Bounding an observable with 2-RDM conditions: three Si–H σ bonds of the molecule NC(O)C[SiH3]

The molecule C₂H₉NOSi (SMILES NC(O)C[SiH3], with its heavy atoms numbered from the left). Bond lengths in Å: Si–H12, Si–H14 1.46; Si–H13 1.47. We keep 6 electrons in 6 localized RHF/6-31G* orbitals, and freeze the other 44. Filled in the mean field: 1 = σ(Si–H14), 2 = σ(Si–H12), 3 = σ(Si–H13). Empty: 4 = σ*(Si–H12), 5 = σ*(Si–H14), 6 = σ*(Si–H13).

H = Σ h_pq E_pq + ½ Σ (pq|rs)(E_pq E_rs − δ_qr E_ps), where E_pq = a_p†a_q + b_p†b_q, and a and b annihilate up and down electrons. Our bounds are for this finite model, defined by these rounded integrals, with h_pq = h_qp, (pq|rs) = (qp|rs) = (rs|pq) and all others zero. Repulsion integrals under 10 were replaced by their mean field. All energies are in millihartree.
h11 = −2212, h22 = −2212, h33 = −2208, h44 = −1571, h55 = −1570, h66 = −1562, h12 = −63, h13 = −64, h14 = −66, h15 = −85, h16 = −66, h23 = −65, h24 = −85, h25 = −66, h26 = −67, h34 = −67, h35 = −66, h36 = −87, h45 = −30, h46 = −27, h56 = −28
(11|11) = 593, (11|22) = 268, (11|33) = 270, (11|44) = 296, (11|55) = 499, (11|66) = 299, (22|22) = 593, (22|33) = 271, (22|44) = 498, (22|55) = 296, (22|66) = 299, (33|33) = 591, (33|44) = 296, (33|55) = 295, (33|66) = 495, (44|44) = 466, (44|55) = 313, (44|66) = 315, (55|55) = 468, (55|66) = 315, (66|66) = 465
(14|14) = 16, (15|15) = 116, (16|16) = 17, (24|24) = 116, (25|25) = 16, (26|26) = 17, (34|34) = 16, (35|35) = 16, (36|36) = 114, (45|45) = 21, (46|46) = 22, (56|56) = 22
(11|15) = −83, (11|24) = 42, (11|25) = 33, (11|35) = 33, (11|36) = 43, (11|45) = 22, (11|46) = −24, (11|56) = 22, (22|14) = 33, (22|15) = 42, (22|24) = −83, (22|34) = 33, (22|36) = 42, (22|45) = 23, (22|46) = 24, (22|56) = −24, (33|15) = 42, (33|16) = 33, (33|24) = 42, (33|26) = 33, (33|36) = −84, (33|45) = −22, (33|46) = 26, (33|56) = 25, (44|14) = 21, (44|15) = 41, (44|24) = −64, (44|34) = 21, (44|36) = 41, (44|45) = 13, (44|46) = 13, (44|56) = −12, (55|15) = −65, (55|24) = 41, (55|25) = 21, (55|35) = 21, (55|36) = 42, (55|45) = 13, (55|46) = −12, (55|56) = 12, (66|15) = 42, (66|16) = 20, (66|24) = 42, (66|26) = 20, (66|36) = −62, (66|45) = −10, (66|46) = 14, (66|56) = 14
(14|15) = 10, (14|45) = 14, (15|16) = 10, (16|56) = 14, (24|25) = 10, (24|26) = 11, (25|45) = 14, (26|46) = 14, (34|36) = 11, (34|46) = 13, (35|36) = 11, (35|56) = 13

We want two-sided bounds on A = E53, the one-electron density matrix element between σ(Si–H13) and σ*(Si–H14), in the lowest singlet. Which conditions matter for it? The variational 2-RDM (two-electron reduced density matrix) lower bound, or bootstrap, is a semidefinite program. Its unknowns are the one- and two-body moments (expectation values), and it minimizes ⟨H⟩ under conditions that the true state meets. The moments that it finds, the minimizer, need not be those of any state. They can be taken real, and averaged over spin rotations. We start with the sum rules ⟨N⟩ = 6, ⟨E_pq N⟩ = 6⟨E_pq⟩ and ⟨S²⟩ = 0, and with ⟨O†O⟩ ≥ 0 for every O that removes two electrons (the P condition), adds two (Q) or moves one (G). To bound A, we minimize ⟨A⟩ or ⟨−A⟩ instead, with the ceiling ⟨H⟩ ≤ −8283.55, which is just above the energy of the trial state. At each step we try further conditions, going on to larger ones, up to a limit, if none gains much. We shortlist them by their results, and from that list keep the cheapest that narrows the range at least two thirds as much as the best. Tables also give the gain in the energy bound.

For orbital 1, say, α1 = a1†a1, β1 = b1†b1, α1′ = 1 − α1, n1 = E11, m1 = 2 − n1, S1 is its spin, and z1, s1 and d1 project on zero, single and double occupation. A configuration lists the number of electrons in each orbital. We compare with a trial state, here the lowest singlet eigenvector, at −8283.559. Its main configurations, with their weights rounded down, are 222000 97.5%, 202200 0.78%, 022020 0.77%, 220002 0.73%. Numbers are computed in floating point unless they are called proved. Proved bounds are rounded outwards. Unproved energies and gains can be off by 1 in their last digit, as we round them so that they add up. Working uses the printed numbers, an expectation value given without working uses the unrounded moments, and a 0 may be a small number rounded.

The trial state has ⟨A⟩ = 0.0040. Adding λA to H, made Hermitian, would change its energy by λ⟨A⟩ − ½χλ² to second order, with χ = 1.35 per hartree. So actual states with a small extra energy g can shift ⟨A⟩ by about √(2χg). P, Q and G bound the energy by −8284.969, which is g = 1.419 below the ceiling, and that suggests a range of ±0.0619. Diagonalizing H + λA for all λ shows that actual singlet states within that g shift it by −0.0620 and +0.0618 at most.

Step 1. The range is −0.0596 to 0.0676, a width of 0.1272. We always look at the end that is further from the trial state's value. Here that is the upper end, the minimizer of ⟨−A⟩. We show a few of the moments, rounded, in units of 10⁻⁴. We mostly pick ones that differ a lot from the trial state's, or that A or a test below depends on.
moment | meaning | trial state | minimizer
m1m2 | holes in σ(Si–H14) times holes in σ(Si–H12) | 4 | 123
m1n4 | holes in σ(Si–H14) times electrons in σ*(Si–H12) | 9 | 129
m3n5 | holes in σ(Si–H13) times electrons in σ*(Si–H14) | 10 | 134
E53 | an electron from σ(Si–H13) to σ*(Si–H14) | 40 | 676
E42² | a pair from σ(Si–H12) to σ*(Si–H12) | −1777 | −1824
E65n4 | an electron from σ*(Si–H14) to σ*(Si–H13), times electrons in σ*(Si–H12) | 2 | −50
E31E51 | electrons from σ(Si–H14) to σ(Si–H13) and from σ(Si–H14) to σ*(Si–H14) | 4 | 64
Against the trial state, the minimizer changes the terms of H that move no electrons by +4.50. Among the others, it saves most on moving a pair from σ(Si–H12) to σ*(Si–H12) (−0.55), then a pair from σ(Si–H13) to σ*(Si–H13) (−0.55), then a pair from σ(Si–H14) to σ*(Si–H14) (−0.54).
With K = n4 + n5 + n6 electrons excited, ⟨K(K − 1)⟩/⟨K⟩ would be 1 for double excitations alone. It is 1.03 in the trial state and 2.12 in the minimizer, whose excitations come in larger bunches.

In the first two steps we search separately for broken equations ⟨[H, E_pq]⟩ = 0, and may reserve a numbered test for one of them, even if other kinds of test promise more. To find the other numbered tests, we scan thousands of simple inequalities at the minimizer, and pick a few that it breaks, favouring short ones with a large estimated gain. For contrast, we sometimes add one that it meets.

(1) An eigenstate's energy doesn't change to first order when σ*(Si–H14) is rotated into σ(Si–H13), so ⟨[H, E35]⟩ = 0. We write out the commutator's largest terms, with the moments as plain numbers, and add the others last.
⟨[H, E35]⟩ = ⟨−750 E53 − 139 E53E63 + 107 E51E53 + 66 m1 − 33 m1n5 + 33 E62E53 + 33 E61E53 + …⟩ = −750(0.0676) − 139(−0.0239) + 107(0.0136) + 66(0.0182) − 33(0.0354) + 33(0.0338) + 33(0.0267) + (−0.27) ≈ −44.16, which is impossible.

Erdahl's T2 condition is ⟨O†O + OO†⟩ ≥ 0 for any sum O of products of a creator followed by two annihilators. The three-body terms cancel.
(2) This tests the amplitude for moving an electron from σ*(Si–H12) to σ*(Si–H14) with the T2 operators u = b4†a4a5, v = b4†a4a6 and w = b4†a5a6, writing (u,v) for ⟨u†v + vu†⟩.
(u,u) = ⟨α4β4′α5 + α4′β4α5′⟩ = ⟨β4 − α4β4 + α4α5 − β4α5⟩ = 92 − 90 + 30 − 31 = 1
(v,v) = ⟨α4β4′α6 + α4′β4α6′⟩ = ⟨β4 − α4β4 + α4α6 − β4α6⟩ = 92 − 90 + 28 − 29 = 1
(w,w) = ⟨β4′α5α6 + β4α5′α6′⟩ = ⟨β4 − β4α5 − β4α6 + α5α6⟩ = 92 − 31 − 29 + 25 = 57
(u,v) = ⟨a6†a5α4 − a6†a5β4⟩ = −13 − (−12) = −1
(u,w) = ⟨a6†a4β4 − a6†a4α5⟩ = 7 − (−12) = 19
(v,w) = ⟨−a5†a4β4 + a5†a4α6⟩ = −6 + (−14) = −20
For O = 2u − 2v − w, (O,O) = 4(1) + 4(1) + 57 − 8(−1) − 4(19) + 4(−20) = −83, which is impossible. The trial state gives 35.

T1 is like T2, but for products of three annihilators.
(3) This tests the amplitude for moving an electron from σ*(Si–H14) to σ*(Si–H13) with the T1 operators u = a1a4a5, v = a1a5a6 and w = a1a4a6.
(u,u) = ⟨α1α4α5 + α1′α4′α5′⟩ = ⟨α1′ − α1′α4 − α1′α5 + α4α5⟩ = 91 − 32 − 88 + 30 = 1
(v,v) = ⟨α1α5α6 + α1′α5′α6′⟩ = ⟨α1′ − α1′α5 − α1′α6 + α5α6⟩ = 91 − 88 − 26 + 25 = 2
(w,w) = ⟨α1α4α6 + α1′α4′α6′⟩ = ⟨α1′ − α1′α4 − α1′α6 + α4α6⟩ = 91 − 32 − 26 + 28 = 61
(u,v) = ⟨a6†a4α1′ − a6†a4α5⟩ = −15 − (−12) = −3
(u,w) = ⟨−a6†a5α1′ + a6†a5α4⟩ = −8 + (−13) = −21
(v,w) = ⟨−a5†a4α1′ + a5†a4α6⟩ = −6 + (−14) = −20
For O = 2u + 2v + w, (O,O) = 4(1) + 4(2) + 61 + 8(−3) + 4(−21) + 4(−20) = −115, which is impossible. The trial state gives 35.

Braces limit O to some orbitals. Three sets in braces give the orbitals for each of O's three factors. Doublet or quartet limits O to that spin. We can ask that a few orbitals have a positive reduced density matrix, with only the electron numbers and spins that the other orbitals can complete. Its higher moments are new unknowns, shared with any other condition on those orbitals. The Brillouin conditions are ⟨[H, E_pq]⟩ = 0, which holds in any eigenstate.
A condition's cost is its number of Lagrange multipliers: one for an equation or inequality, and r(r + 1)/2 for each spin block with r rows, which makes 2034 for P, Q and G.
To search for good orbitals for a type of condition, we estimate the gains of many choices for the end that we look at, solve with up to three of the most promising, and list the best for that end. Other candidates may just take the orbitals of a numbered test. In all we solve with 16 conditions, and list 8.
condition | cost | energy gain | least ⟨A⟩ | greatest ⟨A⟩ | width
(1) alone | 1 | 0.000 | −0.0144 | 0.0220 | 0.0364
density matrix of {1,2} | 15 | 0.000 | −0.0596 | 0.0676 | 0.1272
Brillouin conditions | 15 | 0.000 | −0.0103 | 0.0175 | 0.0278
T1 on {1}{4,6}{5,6} | 34 | 0.137 | −0.0565 | 0.0647 | 0.1212
density matrix of {4,5,6} | 105 | 0.260 | −0.0543 | 0.0628 | 0.1171
T1 on {2}{3,4,5}{2,4,5,6} | 174 | 0.402 | −0.0497 | 0.0578 | 0.1075
T1 on {1,4,5,6} | 220 | 0.279 | −0.0533 | 0.0606 | 0.1139
quartet T2 on {3,4,5,6} | 300 | 0.462 | −0.0483 | 0.0567 | 0.1050
The Brillouin conditions close 0% of the energy gap, but 78% of the range. We keep (1) alone.

Step 2. We look at the lower end, the minimizer of ⟨A⟩. The unit is now 10⁻⁵.
moment | meaning | trial state | minimizer
d6 | σ*(Si–H13) doubly occupied | 768 | 873
m1n6 | holes in σ(Si–H14) times electrons in σ*(Si–H13) | 89 | 1534
E51 | an electron from σ(Si–H14) to σ*(Si–H14) | 455 | 2197
E53 | an electron from σ(Si–H13) to σ*(Si–H14) | 399 | −1436
E63² | a pair from σ(Si–H13) to σ*(Si–H13) | −17195 | −17903
⟨K(K − 1)⟩/⟨K⟩ is 2.30, against 1.03 in the trial state.

(4) An eigenstate's energy doesn't change to first order when σ*(Si–H14) is rotated into σ(Si–H14), so ⟨[H, E15]⟩ = 0.
⟨[H, E15]⟩ = ⟨−854 E51 − 18 E51² − 63 E52 + 84 m2 − 83 m1 + 84 m3 + 166 z1 + …⟩ = −854(0.02197) − 18(−0.18012) − 63(0.02749) + 84(0.01918) − 83(0.01859) + 84(0.01776) + 166(0.00898) + (−1.2) ≈ −15.401, which is impossible.

(5) This tests the amplitude for moving an electron from σ*(Si–H12) to σ*(Si–H13) with the T2 operators u = b6†a5a6, v = b6†a4a6 and w = b6†a4a5.
(u,u) = ⟨α5α6β6′ + α5′α6′β6⟩ = ⟨β6 + α5α6 − α5β6 − α6β6⟩ = 893 + 358 − 366 − 873 = 12
(v,v) = ⟨α4α6β6′ + α4′α6′β6⟩ = ⟨β6 + α4α6 − α4β6 − α6β6⟩ = 893 + 299 − 308 − 873 = 11
(w,w) = ⟨α4α5β6′ + α4′α5′β6⟩ = ⟨β6 + α4α5 − α4β6 − α5β6⟩ = 893 + 258 − 308 − 366 = 477
(u,v) = ⟨a5†a4α6 − a5†a4β6⟩ = −92 − (−119) = 27
(u,w) = ⟨−a6†a4α5 + a6†a4β6⟩ = −(−142) + 49 = 191
(v,w) = ⟨a6†a5α4 − a6†a5β6⟩ = −124 − (−11) = −113
For O = 3u − 2v − w, (O,O) = 9(12) + 4(11) + 477 − 12(27) − 6(191) + 4(−113) = −1293, which is impossible. The trial state gives 260.

(6) The spin of σ(Si–H12) can couple to σ*(Si–H13) only while that holds one electron, and S2·S6 is −¾ in a singlet and ¼ in a triplet. So S2·S6 ≤ ¼ s6.
⟨¼ s6 − S2·S6⟩ = ¼(39) − 0 = 9.75, so it holds. The trial state gives 18.9.

The stability condition is ⟨[O†, [H, O]]⟩ ≥ 0 for every combination O of the E_pq, which keeps N and S and so can't lower the energy.
We solve with 17 conditions, and list 9.
condition | cost | energy gain | least ⟨A⟩ | greatest ⟨A⟩ | width
(6) alone | 1 | 0.000 | −0.0144 | 0.0220 | 0.0364
(5) alone | 1 | 0.088 | −0.0139 | 0.0217 | 0.0356
(4) alone | 1 | 0.000 | −0.0136 | 0.0214 | 0.0350
Brillouin conditions | 15 | 0.000 | −0.0103 | 0.0175 | 0.0278
T1 on {3,4,6} | 37 | 0.019 | −0.0136 | 0.0219 | 0.0355
density matrix of {3,4,6} | 105 | 0.133 | −0.0124 | 0.0212 | 0.0336
quartet T2 on {2,3,4,5} | 300 | 0.161 | −0.0123 | 0.0208 | 0.0331
T2 on {4,5,6} | 423 | 0.260 | −0.0133 | 0.0209 | 0.0342
stability condition | 666 | 0.000 | −0.0144 | 0.0220 | 0.0364
We keep the Brillouin conditions.

Step 3. We look at the lower end, the minimizer of ⟨A⟩. The unit is now 10⁻⁴.
moment | meaning | trial state | minimizer
m1m3 | holes in σ(Si–H14) times holes in σ(Si–H13) | 4 | 147
m1n6 | holes in σ(Si–H14) times electrons in σ*(Si–H13) | 9 | 153
E53 | an electron from σ(Si–H13) to σ*(Si–H14) | 40 | −103
E63² | a pair from σ(Si–H13) to σ*(Si–H13) | −1720 | −1792
E64n5 | an electron from σ*(Si–H12) to σ*(Si–H13), times electrons in σ*(Si–H14) | 2 | −53
⟨K(K − 1)⟩/⟨K⟩ is 2.37, against 1.03 in the trial state.

(7) This tests the amplitude for moving an electron from σ*(Si–H12) to σ*(Si–H13) with the T2 operators u = b4†a4a5, v = b5†a4a5 and w = b6†a4a5.
(u,u) = ⟨α4β4′α5 + α4′β4α5′⟩ = ⟨β4 − α4β4 + α4α5 − β4α5⟩ = 94 − 91 + 23 − 24 = 2
(v,v) = ⟨α4α5β5′ + α4′α5′β5⟩ = ⟨β5 + α4α5 − α4β5 − α5β5⟩ = 95 + 23 − 24 − 92 = 2
(w,w) = ⟨α4α5β6′ + α4′α5′β6⟩ = ⟨β6 + α4α5 − α4β6 − α5β6⟩ = 89 + 23 − 37 − 37 = 38
(u,v) = ⟨b5†b4 − b5†b4α4 − b5†b4α5⟩ = 14 − 11 − 9 = −6
(u,w) = ⟨b6†b4 − b6†b4α4 − b6†b4α5⟩ = 9 − 6 − (−14) = 17
(v,w) = ⟨b6†b5 − b6†b5α4 − b6†b5α5⟩ = 0 − (−10) − (−1) = 11
For O = 2u + 2v − w, (O,O) = 4(2) + 4(2) + 38 + 8(−6) − 4(17) − 4(11) = −106, which is impossible. The trial state gives 28.8.

We solve with 17 conditions, and list 8.
condition | cost | energy gain | least ⟨A⟩ | greatest ⟨A⟩ | width
(7) alone | 1 | 0.076 | −0.0099 | 0.0174 | 0.0273
quartet T2 on {4,5,6} | 45 | 0.262 | −0.0095 | 0.0168 | 0.0263
quartet T1 | 210 | 0.533 | −0.0077 | 0.0150 | 0.0227
T1 on {2,3,4,6} | 220 | 0.166 | −0.0082 | 0.0167 | 0.0249
density matrices of {2,3,4}, {2,3,6}, {3,4,6} and {4,5,6} | 420 | 0.438 | −0.0072 | 0.0152 | 0.0224
T2 on {1,4,5,6}†{2,3}{4,6} | 664 | 0.344 | −0.0080 | 0.0161 | 0.0241
T1 on {2,3,4,5,6} | 875 | 0.896 | −0.0039 | 0.0118 | 0.0157
quartet T2 on {2,3,4,5,6}†{1,4,5,6}{3,4,5,6} | 1275 | 0.862 | −0.0034 | 0.0114 | 0.0148
We keep T1 on {2,3,4,5,6}.

Step 4. We look at the lower end, the minimizer of ⟨A⟩. The unit is now 10⁻⁵.
moment | meaning | trial state | minimizer
m1m3 | holes in σ(Si–H14) times holes in σ(Si–H13) | 35 | 1090
n5n6 | electrons in σ*(Si–H14) times electrons in σ*(Si–H13) | 56 | 1078
E53 | an electron from σ(Si–H13) to σ*(Si–H14) | 399 | −391
E51² | a pair from σ(Si–H14) to σ*(Si–H14) | −17708 | −17922
E13E65 | electrons from σ(Si–H13) to σ(Si–H14) and from σ*(Si–H14) to σ*(Si–H13) | 110 | −339
⟨K(K − 1)⟩/⟨K⟩ is 1.71, against 1.03 in the trial state.

(8) This tests the amplitude for moving a pair from σ(Si–H14) to σ(Si–H13) with the T2 operators u = b3†a1a5, v = b3†a3a6 and w = b1†a3a5.
(u,u) = ⟨α1β3′α5 + α1′β3α5′⟩ = ⟨α1′ − α1′β3′ − α1′α5 + β3′α5⟩ = 875 − 273 − 850 + 265 = 17
(v,v) = ⟨α3β3′α6 + α3′β3α6′⟩ = ⟨α3′ − α3′β3′ − α3′α6 + β3′α6⟩ = 807 − 788 − 780 + 778 = 17
(w,w) = ⟨β1′α3α5 + β1α3′α5′⟩ = ⟨α3′ − β1′α3′ + β1′α5 − α3′α5⟩ = 807 − 273 + 849 − 270 = 1113
(u,v) = ⟨a3†a6†a5a1⟩ = 2
(u,w) = ⟨−a3†b3†b1a1⟩ = −193
(v,w) = ⟨−a6†b1†b3a5⟩ = 153
For O = 4u − 4v + w, (O,O) = 16(17) + 16(17) + 1113 − 32(2) + 8(−193) − 8(153) = −1175, which is impossible. The trial state gives 1101.

T2′ extends T2 by letting each of its two squares add its own single annihilators, on any of the same orbitals, to O.
We solve with 7 conditions, and list 5.
condition | cost | energy gain | least ⟨A⟩ | greatest ⟨A⟩ | width
(8) alone | 1 | 0.000 | −0.0036 | 0.0118 | 0.0154
quartet T1 | 210 | 0.053 | −0.0033 | 0.0113 | 0.0146
T1 on {1,3,5,6} | 220 | 0.068 | −0.0028 | 0.0112 | 0.0140
density matrices of {1,2,3}, {1,2,5}, {1,3,5} and {1,3,6} | 420 | 0.142 | −0.0015 | 0.0106 | 0.0121
T2′ on {1,3,4}†{1,6}{3,5,6} | 1066 | 0.053 | −0.0027 | 0.0114 | 0.0141
We keep the density matrices of {1,2,3}, {1,2,5}, {1,3,5} and {1,3,6}.

Step 5. We look at the upper end, the minimizer of ⟨−A⟩.
moment | meaning | trial state | minimizer
z1 | σ(Si–H14) empty | 831 | 886
m1m2 | holes in σ(Si–H14) times holes in σ(Si–H12) | 37 | 331
m1n4 | holes in σ(Si–H14) times electrons in σ*(Si–H12) | 89 | 394
E31 | an electron from σ(Si–H14) to σ(Si–H13) | 178 | 402
E53 | an electron from σ(Si–H13) to σ*(Si–H14) | 399 | 1057
⟨K(K − 1)⟩/⟨K⟩ is 1.27, against 1.03 in the trial state.

(9) This tests the amplitude for moving an electron from σ(Si–H14) to σ*(Si–H12) with the T2 operators u = b1†a1a2, v = b3†a2a3 and w = b1†a2a4.
(u,u) = ⟨α1β1′α2 + α1′β1α2′⟩ = ⟨β1′ − α1′β1′ + α1′α2′ − β1′α2′⟩ = 918 − 886 + 79 − 86 = 25
(v,v) = ⟨α2α3β3′ + α2′α3′β3⟩ = ⟨β3′ + α2′α3′ − α2′β3′ − α3′β3′⟩ = 885 + 45 − 53 − 849 = 28
(w,w) = ⟨β1′α2α4 + β1α2′α4′⟩ = ⟨α2′ − β1′α2′ + β1′α4 − α2′α4⟩ = 868 − 86 + 98 − 829 = 51
(u,v) = ⟨a1†b3†b1a3⟩ = 21
(u,w) = ⟨−a4†a1β1′ + a4†a1α2′⟩ = −(−3) + 28 = 31
(v,w) = ⟨−a4†b3†b1a3⟩ = −5
For O = 4u − 3v − 2w, (O,O) = 16(25) + 9(28) + 4(51) − 24(21) − 16(31) + 12(−5) = −204, which is impossible. The trial state gives 197.

We solve with 17 conditions, and list 9.
condition | cost | energy gain | least ⟨A⟩ | greatest ⟨A⟩ | width
(9) alone | 1 | 0.005 | −0.0015 | 0.0106 | 0.0121
T2 on {1,2,3,4,5,6}†{5}{3,6} | 378 | 0.001 | −0.0014 | 0.0104 | 0.0118
density matrices of {1,2,4}, {1,4,5}, {3,5,6} and {4,5,6} | 420 | 0.042 | −0.0011 | 0.0102 | 0.0113
doublet T2 on {1,3,4,5,6}†{1}{3,5,6} | 465 | 0.003 | −0.0014 | 0.0105 | 0.0119
stability condition | 666 | 0.000 | −0.0015 | 0.0106 | 0.0121
all of T1 | 2695 | 0.269 | 0.0013 | 0.0068 | 0.0055
T2′ on {1,3,5,6} | 2928 | 0.034 | −0.0012 | 0.0099 | 0.0111
doublet T2 on {1,2,3,4,5,6}†{1,3,5}{1,5,6} | 3570 | 0.040 | −0.0010 | 0.0095 | 0.0105
T2′ on {1,2,3,4,5,6}†{5,6}{1,3,5,6} | 4035 | 0.048 | −0.0008 | 0.0095 | 0.0103
We keep all of T1.

For comparison, we add whole conditions to P, Q and G in place of ours.
condition | cost | energy gap | width | width with the Brillouin conditions too
all of T1 | 2695 | 0.103 | 0.0348 | 0.0055
all of T2′ | 30201 | 0.004 | 0.0117 | 0.0017

For the conditions that we kept, the Lagrange multipliers write A and −A as constants plus terms with nonnegative expectation values (sum-of-squares certificates, too long to print). Rounding them and the trial state, checking in exact arithmetic and rounding the result outwards proves 0.0013 ≤ ⟨A⟩ ≤ 0.0069.